BH₃⁷⁺ as a trapezoid: a lower bound from the local energy, built term by term

An electron moves around these fixed nuclei, with positions (x, y, z) in bohr:
  1: charge 5 at (−0.003, 0.004, 0)
  2: charge 1 at (−0.003, −0.236, 0)
  3: charge 1 at (0.206, 0.124, 0)
  4: charge 1 at (0.206, −0.356, 0)
E is the ground-state energy. In atomic units, without the constant repulsion between the nuclei, H = −∇²/2 + V, where V is the sum over the nuclei of −(charge)/(distance from the nucleus). Write Δ for ∇².
A variational calculation with many Gaussians gives E ≈ −21.976 (computed). The task is to prove a lower bound without a basis set.

Terms that are alike share a coefficient, and are written as sums:
  Σ_A is over nucleus 1
  Σ_B is over nucleus 2
  Σ_C is over nucleus 3
  Σ_D is over nucleus 4
  Σ_K is over the pair (1, 2), 0.24 apart
  Σ_L is over the pair (1, 3), 0.24 apart
  Σ_M is over the pair (2, 4), 0.24 apart
  Σ_N is over the pair (3, 4), 0.48 apart
Inside a sum, a is the electron's distance from the first nucleus and b from the second. So |∇a| = 1 and Δa = 2/a, and c = ∇a·∇b is the cosine of the angle between the directions to the two nuclei. Also r² = x² + y² + z².

The local energy of φ = exp(−S) is
  W = Hφ/φ = V + ΔS/2 − |∇S|²/2.
For any state ψ, integration by parts gives ⟨ψ|H − W|ψ⟩ = ∫|∇ψ − ψ∇φ/φ|²/2 ≥ 0, so E ≥ inf W (Barta's inequality). Here S must be finite inside the region. It may have cusps, but no kink across a surface, which would add a delta function to W. W is concave in the coefficients of S, so optimizing them is a convex problem with one constraint for each configuration, and only a few constraints are active. Adding a multiple of f to S changes W at the rate Δf/2 − ∇S·∇f. It can raise the best bound by at most its coefficient times the sum of these rates, weighted by the active constraints' Lagrange multipliers. Limits are for ε → 0⁺. Where W diverges, the constraint is that its leading coefficient is not negative, and the rates are those of that coefficient. The rates use the printed coefficients. Multipliers and optimized values are only computed. The multipliers add up to 1, apart from those where W diverges, and negligible ones are left out. “Proved” means that W ≥ the bound was verified for all configurations by interval arithmetic on boxes, with 1/r as a coordinate far away, and with each pole bounded through its coefficient. Proved bounds are rounded down, and the gaps and their percentages come from the bounds and E as printed.

Start with S = α Σ_A(a) + β Σ_B(a) + γ Σ_C(a) + δ Σ_D(a), a product of orbitals on all the nuclei. W's poles at the nuclei must not be negative, so α ≥ 5, β ≥ 1, γ ≥ 1 and δ ≥ 1. But far away all the ∇a are parallel, so |∇S|² tends to at least 64, and the best bound is only −32. S needs each cusp only near its own nucleus.

Each new term comes from a scan of simple ones, with additive constants sized from the variational calculation. Every candidate in turn is added, with all the coefficients roughly optimized, and one is picked by how close its bound comes to the computed E, with a penalty for a long formula. The other candidates shown are sampled afterwards, favouring those that gain, but leaving out any that beat it or nearly tie. Pairs of the candidates shown are tried too, though some may be skipped. A pair is kept only if it looks clearly better than those tried that include the term picked and have no tiny coefficient. The search also tries dropping a term that it added earlier. These tries are reported only when they are adopted.

Round 1. About 390 candidates are tried for a term ηf, including these:
  f = Σ_C(ln(0.2 + a)), Δf = Σ_C(2/(a(0.2 + a)) − 1/(0.2 + a)²).
  f = Σ_N(ln(a² + b²)), Δf = Σ_N(12/(a² + b²) − 4a²/(a² + b²)² − 4b²/(a² + b²)² − 8abc/(a² + b²)²).
  f = z²/(0.02 + r²)², Δf = 2/(0.02 + r²)² − 28z²/(0.02 + r²)³ + 24r²z²/(0.02 + r²)⁴.
  f = ln(10 Σ_A(exp(−4a)) + Σ_B(exp(−4a)) + Σ_C(exp(−4a)) + Σ_D(exp(−4a))).
  f = xy/√(0.2 + r²), Δf = 3r²xy/((0.2 + r²)²√(0.2 + r²)) − 7xy/((0.2 + r²)√(0.2 + r²)).
  f = Σ_N((a − b)²/(a + b)²), Δf = Σ_N(4(a − b)/(a(a + b)²) − 4(a − b)/(b(a + b)²) + 4(1 − c)/(a + b)² − 4(a − b)²/(a(a + b)³) − 4(a − b)²/(b(a + b)³) + 12(1 + c)(a − b)²/(a + b)⁴).
  f = Σ_M(a/(0.2 + b)), Δf = Σ_M(2/(a(0.2 + b)) − 2a/(b(0.2 + b)²) − 2c/(0.2 + b)² + 2a/(0.2 + b)³).
With all the coefficients optimized again:
  f | best η | bound
  Σ_C(ln(0.2 + a)) | 0.067 | −30.2
  Σ_N(ln(a² + b²)) | no gain (meaning under about 1% of what is left to gain)
  z²/(0.02 + r²)² | no gain
  ln(10 Σ_A(exp(−4a)) + Σ_B(exp(−4a)) + Σ_C(exp(−4a)) + Σ_D(exp(−4a))) | −1.1 | −22.5
  xy/√(0.2 + r²) | no gain
  Σ_N((a − b)²/(a + b)²) | −0.30 | −28.9
  Σ_M(a/(0.2 + b)) | −0.26 | −30.4
Keep ln(10 Σ_A(exp(−4a)) + Σ_B(exp(−4a)) + Σ_C(exp(−4a)) + Σ_D(exp(−4a))), so that S = α Σ_A(a) + β Σ_B(a) + γ Σ_C(a) + δ Σ_D(a) + η ln(10 Σ_A(exp(−4a)) + Σ_B(exp(−4a)) + Σ_C(exp(−4a)) + Σ_D(exp(−4a))).
With η = −1.05, δ = 0.13, γ = 0.27, β = 0.32 and α = 1.27, E ≥ −22.54 is proved, which leaves a gap of 0.56 to the computed E.
At the optimum, the active constraints are:
  (1) (0.021, −0.219, 0.155), 0.16 from nucleus 2: multiplier 0.42
  (2) (−0.07, 0.11, 0), 0.13 from nucleus 1: multiplier 0.39
  (3) (0.22, −0.07, 0.11), 0.22 from nucleus 3: multiplier 0.12
  (4) (0.07, 0.19, 0), 0.15 from nucleus 3: multiplier 0.07

Round 2. About 360 candidates are tried for a term ζf, including these:
  f = Σ_N((a − b)²), Δf = Σ_N(12 − 4a/b − 4b/a − 4c).
  f = Σ_C(ln(0.5 + a)), Δf = Σ_C(2/(a(0.5 + a)) − 1/(0.5 + a)²).
  f = Σ_K(ln(0.2 + ab)), Δf = Σ_K(2a/(b(0.2 + ab)) + 2b/(a(0.2 + ab)) + 2c/(0.2 + ab) − a²/(0.2 + ab)² − b²/(0.2 + ab)² − 2abc/(0.2 + ab)²).
  f = xy/√(0.02 + r²), Δf = 3r²xy/((0.02 + r²)²√(0.02 + r²)) − 7xy/((0.02 + r²)√(0.02 + r²)).
  f = Σ_K(ln(a + b)), Δf = Σ_K(2/(a(a + b)) + 2/(b(a + b)) − 2(1 + c)/(a + b)²).
With all the coefficients optimized again:
  f | rates at (1), (2), (3), (4) | weighted sum | best ζ | bound
  Σ_N((a − b)²) | 0.28, −1.4, 3.5, −6.3 | −0.45 | no gain
  Σ_C(ln(0.5 + a)) | −2.8, −0.17, 1.7, 6.9 | −0.56 | −0.16 | −22.48
  Σ_K(ln(0.2 + ab)) | 3.2, 3.6, −1.1, −2.0 | 2.5 | 0.086 | −22.38
  xy/√(0.02 + r²) | 0.43, 5.9, 2.5, −3.6 | 2.5 | 0.026 | −22.49
  Σ_K(ln(a + b)) | −4.5, −9.6, −8.2, −11 | −7.4 | −0.030 | −22.34
Keep Σ_K(ln(a + b)), so that S = α Σ_A(a) + β Σ_B(a) + γ Σ_C(a) + δ Σ_D(a) + η ln(10 Σ_A(exp(−4a)) + Σ_B(exp(−4a)) + Σ_C(exp(−4a)) + Σ_D(exp(−4a))) + ζ Σ_K(ln(a + b)).
With ζ = −0.03, η = −1.03, δ = 0.12, γ = 0.31, β = 0.403 and α = 1.37, E ≥ −22.37 is proved, which leaves a gap of 0.39.
At the optimum, the active constraints are:
  (1) (0.26, −0.08, 0.15), 0.26 from nucleus 3: multiplier 0.53
  (2) (−0.095, 0.084, 0), 0.12 from nucleus 1: multiplier 0.34
  (3) (−0.01, −0.17, 0), 0.066 from nucleus 2: multiplier 0.08
  (4) (0.08, 0.25, 0), 0.18 from nucleus 3: multiplier 0.05
  (5) (ε − 0.003, 0.004, 0), on nucleus 1: εW → α − 3.65η + 4.17ζ − 5 (to three digits), multiplier 0.33

Round 3. About 350 candidates are tried for a term κf, including these:
  f = ln(0.03 Σ_A(exp(−5a)) + Σ_B(exp(−5a)) + Σ_C(exp(−5a)) + Σ_D(exp(−5a))).
  f = Σ_L(ln(a² + b²)), Δf = Σ_L(12/(a² + b²) − 4a²/(a² + b²)² − 4b²/(a² + b²)² − 8abc/(a² + b²)²).
  f = Σ_C(√(0.2 + a²)), Δf = Σ_C(3/√(0.2 + a²) − a²/((0.2 + a²)√(0.2 + a²))).
  f = Σ_L(1/(a + b)), Δf = Σ_L(−2/(a(a + b)²) − 2/(b(a + b)²) + 4(1 + c)/(a + b)³).
With all the coefficients optimized again:
  f | rates at (1), (2), (3), (4), (5) | weighted sum | best κ | bound
  ln(0.03 Σ_A(exp(−5a)) + Σ_B(exp(−5a)) + Σ_C(exp(−5a)) + Σ_D(exp(−5a))) | 6.0, 12, −59, −2.1, −0.20 | 2.4 | 0.0028 | −22.34
  Σ_L(ln(a² + b²)) | −15, −7.2, −7.8, −10, 0 | −12 | −0.0079 | −22.27
  Σ_C(√(0.2 + a²)) | 0.89, 0.26, −0.019, 1.7, 0 | 0.64 | 0.16 | −22.28
  Σ_L(1/(a + b)) | 24, 34, 20, 33, −17 | 22 | 0.0026 | −22.32
Keep Σ_L(ln(a² + b²)), so that S = α Σ_A(a) + β Σ_B(a) + γ Σ_C(a) + δ Σ_D(a) + η ln(10 Σ_A(exp(−4a)) + Σ_B(exp(−4a)) + Σ_C(exp(−4a)) + Σ_D(exp(−4a))) + ζ Σ_K(ln(a + b)) + κ Σ_L(ln(a² + b²)).
With κ = −0.008, ζ = −0.036, η = −1.05, δ = 0.12, γ = 0.347, β = 0.426 and α = 1.32, E ≥ −22.29 is proved, which leaves a gap of 0.31.

Round 4. About 350 candidates are tried for a term νf, including these:
  f = y²/(0.02 + r²)², Δf = 2/(0.02 + r²)² − 28y²/(0.02 + r²)³ + 24r²y²/(0.02 + r²)⁴.
  f = Σ_K(b/(0.5 + a)), Δf = Σ_K(2/(b(0.5 + a)) − 2b/(a(0.5 + a)²) − 2c/(0.5 + a)² + 2b/(0.5 + a)³).
  f = Σ_N((a − b)⁴), Δf = Σ_N(8(a − b)³/a − 8(a − b)³/b + 24(1 − c)(a − b)²).
  f = ln(5 Σ_A(exp(−10a)) + Σ_B(exp(−10a)) + Σ_C(exp(−10a)) + Σ_D(exp(−10a))).
  f = ln(Σ_A(exp(−2.5a)) + Σ_B(exp(−2.5a)) + Σ_C(exp(−2.5a)) + 0.1 Σ_D(exp(−2.5a))).
  f = y²/(0.05 + r²)², Δf = 2/(0.05 + r²)² − 28y²/(0.05 + r²)³ + 24r²y²/(0.05 + r²)⁴.
With all the coefficients optimized again:
  f | best ν | bound
  y²/(0.02 + r²)² | −0.000062 | −22.254
  Σ_K(b/(0.5 + a)) | −0.094 | −22.220
  Σ_N((a − b)⁴) | no gain
  ln(5 Σ_A(exp(−10a)) + Σ_B(exp(−10a)) + Σ_C(exp(−10a)) + Σ_D(exp(−10a))) | 0.025 | −22.208
  ln(Σ_A(exp(−2.5a)) + Σ_B(exp(−2.5a)) + Σ_C(exp(−2.5a)) + 0.1 Σ_D(exp(−2.5a))) | no gain
  y²/(0.05 + r²)² | −0.00024 | −22.252
Keep ln(5 Σ_A(exp(−10a)) + Σ_B(exp(−10a)) + Σ_C(exp(−10a)) + Σ_D(exp(−10a))), so that S = α Σ_A(a) + β Σ_B(a) + γ Σ_C(a) + δ Σ_D(a) + η ln(10 Σ_A(exp(−4a)) + Σ_B(exp(−4a)) + Σ_C(exp(−4a)) + Σ_D(exp(−4a))) + ζ Σ_K(ln(a + b)) + κ Σ_L(ln(a² + b²)) + ν ln(5 Σ_A(exp(−10a)) + Σ_B(exp(−10a)) + Σ_C(exp(−10a)) + Σ_D(exp(−10a))).
With ν = 0.025, κ = −0.0076, ζ = −0.037, η = −1.27, δ = 0.076, γ = 0.305, β = 0.407 and α = 0.763, E ≥ −22.22 is proved, which leaves a gap of 0.24.

So far, S = 0.763 Σ_A(a) + 0.407 Σ_B(a) + 0.305 Σ_C(a) + 0.076 Σ_D(a) − 1.27 ln(10 Σ_A(exp(−4a)) + Σ_B(exp(−4a)) + Σ_C(exp(−4a)) + Σ_D(exp(−4a))) − 0.037 Σ_K(ln(a + b)) − 0.0076 Σ_L(ln(a² + b²)) + 0.025 ln(5 Σ_A(exp(−10a)) + Σ_B(exp(−10a)) + Σ_C(exp(−10a)) + Σ_D(exp(−10a)))
gives E ≥ −22.22. The gap is 1.1% of the binding energy, −E.

The search went further. Those steps are left out, as each gained little or was not proved, but they did lead to a better bound. The best one proved is E ≥ −22.152, which leaves a gap of 0.18, and comes from
  S = 0.718 Σ_A(a) + 0.421 Σ_B(a) + 0.312 Σ_C(a) − 0.165 Σ_D(a) − 1.29 ln(10 Σ_A(exp(−4a)) + Σ_B(exp(−4a)) + Σ_C(exp(−4a)) + Σ_D(exp(−4a))) − 0.057 Σ_K(ln(a + b)) − 0.008 Σ_L(ln(a² + b²)) + 0.025 ln(5 Σ_A(exp(−10a)) + Σ_B(exp(−10a)) + Σ_C(exp(−10a)) + Σ_D(exp(−10a))) + 0.26 Σ_D(a²/(0.2 + a)) − 0.004 Σ_K(1/(a + b)).